Weighted Anderson clusters for a spin-(½, 1) Heisenberg strip with two sites, one pentagon and one hexagon per cell

Each cell n ∈ ℤ has spins aₙ and bₙ of lengths ½ and 1 (ħ = 1), and

H = Σₙ [aₙ·aₙ₊₁ + aₙ·bₙ₊₁ + bₙ·aₙ₊₂].

Bound the ground-state energy per cell, e, by sharing each coupling among its copies in a finite cluster, equally and then optimally.

Gaps come from the printed, rounded bounds.

If the translates of K add up to H, then e is at least K's lowest level. All bounds are verified and rounded outwards. On the consecutive sites a₁, b₁, a₂, b₂, a₃ (written a₁…a₃), equal shares give

K = (1/2) (a₁·a₂ + a₂·a₃) + a₁·b₂ + b₁·a₃.

The sectors of K begin at −2.064 for total spin ½ (6 multiplets), −2.1593 for 3/2 (7), −0.5 for 5/2 (4) and 1.25 for 7/2 (1). The lowest is a root of 64λ⁴ + 128λ³ − 76λ² − 130λ − 29. So e ≥ −2.160.

On b₁…b₄, equal shares give

K = (1/2) (a₂·a₃ + a₃·a₄ + a₂·b₃ + a₃·b₄ + b₁·a₃ + b₂·a₄).

The lowest sectors of K begin at −1.9004 for total spin ½ (30 multiplets), −1.857 for 3/2 (42), −1.777 for 5/2 (34) and −1.223 for 7/2 (18). So e ≥ −1.901.

The lowest multiplet has ⟨a₂·b₃⟩ = −0.97 and ⟨a₃·b₄⟩ = −0.72; ⟨b₁·a₃⟩ = −0.72 and ⟨b₂·a₄⟩ = −0.97. To first order, moving part of a positive coupling to a copy with a higher mean raises the level. Optimizing and rounding gives

K = 0.5 a₂·a₃ + 0.5 a₃·a₄ + a₃·b₄ + b₁·a₃.

The lowest sectors of K begin at −1.704 for total spin ½, −1.704 for 3/2, −(3 + √113)/8 ≈ −1.704 for 5/2, −(3 + √113)/8 ≈ −1.704 for 7/2 and −(3 + √113)/8 ≈ −1.704 for 9/2. So e ≥ −1.704. These shares leave b₂ and b₃ out altogether.

Matrix-product states of bond dimension χ give e ≤ −1.267 (χ = 2), −1.457 (χ = 4), −1.537 (χ = 8), −1.543 (χ = 16), −1.546 (χ = 32) and −1.547 (χ = 48). For 8 of the 13 clusters tried, picked by their results, the table has the lower bound with equal shares, that level's total spin, and the bound with optimized shares. A gap is the distance to −1.547 as a fraction of |e| ≈ 1.547.

cluster | spins | states | equal shares | total spin | gap | optimized | gap | time
a₁…a₃ | 5 | 72 | −2.160 | 3/2 | 40% | −2.160 | 40% | 0.01 s
a₁…b₃ | 6 | 216 | −2.127 | ½ | 37% | −2.120 | 37% | 0.04 s
b₁…b₄ | 7 | 648 | −1.901 | ½ | 23% | −1.704 | 10% | 0.1 s
a₁…b₄ | 8 | 1296 | −1.886 | 1 | 22% | −1.682 | 8.7% | 0.1 s
a₁…a₅ | 9 | 2592 | −1.895 | 3/2 | 22% | −1.668 | 7.8% | 0.2 s
b₁…b₅ | 9 | 3888 | −1.769 | 0 | 14% | −1.671 | 8.0% | 0.3 s
a₁…b₅ | 10 | 7776 | −1.780 | ½ | 15% | −1.651 | 6.7% | 0.9 s
a₁…a₆ | 11 | 15552 | −1.790 | 0 | 16% | −1.641 | 6.1% | 5 s

So −1.641 ≤ e ≤ −1.547. The lower bound comes from the row a₁…a₆, whose shares are listed below. Optimized, b₁…b₄ already beats the −1.769 of nine spins with equal shares. On a₁…a₅ optimizing gains 0.227. With the rest kept equal, reweighting aₙ·aₙ₊₁ alone recovers 1% of the unrounded gain; aₙ·bₙ₊₁ alone, 14%; bₙ·aₙ₊₂ alone, 14% (separate gains need not add up).

On a₁…a₆, the rounded shares below, listed from left to right, prove e ≥ −1.641. At the optimum, some state of the lowest level gives all copies of a term one mean. The means are uncertified.

term | copies' means at equal shares | new shares | common mean at the optimum | trial state
aₙ·aₙ₊₁ | −0.13, −0.09, −0.19, −0.09, −0.13 | 0.09, 0.22, 0.38, 0.22, 0.09 | −0.187 | −0.135
aₙ·bₙ₊₁ | −0.95, −0.96, −0.68, −0.73 | 0.09, 0, 0.47, 0.44 | −0.727 | −0.706
bₙ·aₙ₊₂ | −0.73, −0.68, −0.96, −0.95 | 0.44, 0.47, 0, 0.09 | −0.727 | −0.706

Periodic rings have the uncertified energies per cell −1.2937 for 4 cells (above [−1.641, −1.547]), −1.4430 for 5 (above) and −1.5995 for 6 (inside).

With coupling J on bₙ·aₙ₊₂, the cluster b₁…b₄ has these rounded best shares. The upper bounds use χ ≤ 16.

J | equal-share bound | shares of aₙ·aₙ₊₁ | aₙ·bₙ₊₁ | bₙ·aₙ₊₂ | e ≥ | e ≤
0.25 | −1.335 | 0.55, 0.45 | 0.1, 0.9 | 0.25, 0 | −1.254 | −1.146
0.5 | −1.506 | 0.5, 0.5 | 0, 1 | 0.5, 0 | −1.383 | −1.242
1.5 | −2.338 | 0.5, 0.5 | 0, 1 | 1.5, 0 | −2.095 | −1.929
2 | −2.798 | 0.5, 0.5 | 0, 1 | 2, 0 | −2.525 | −2.360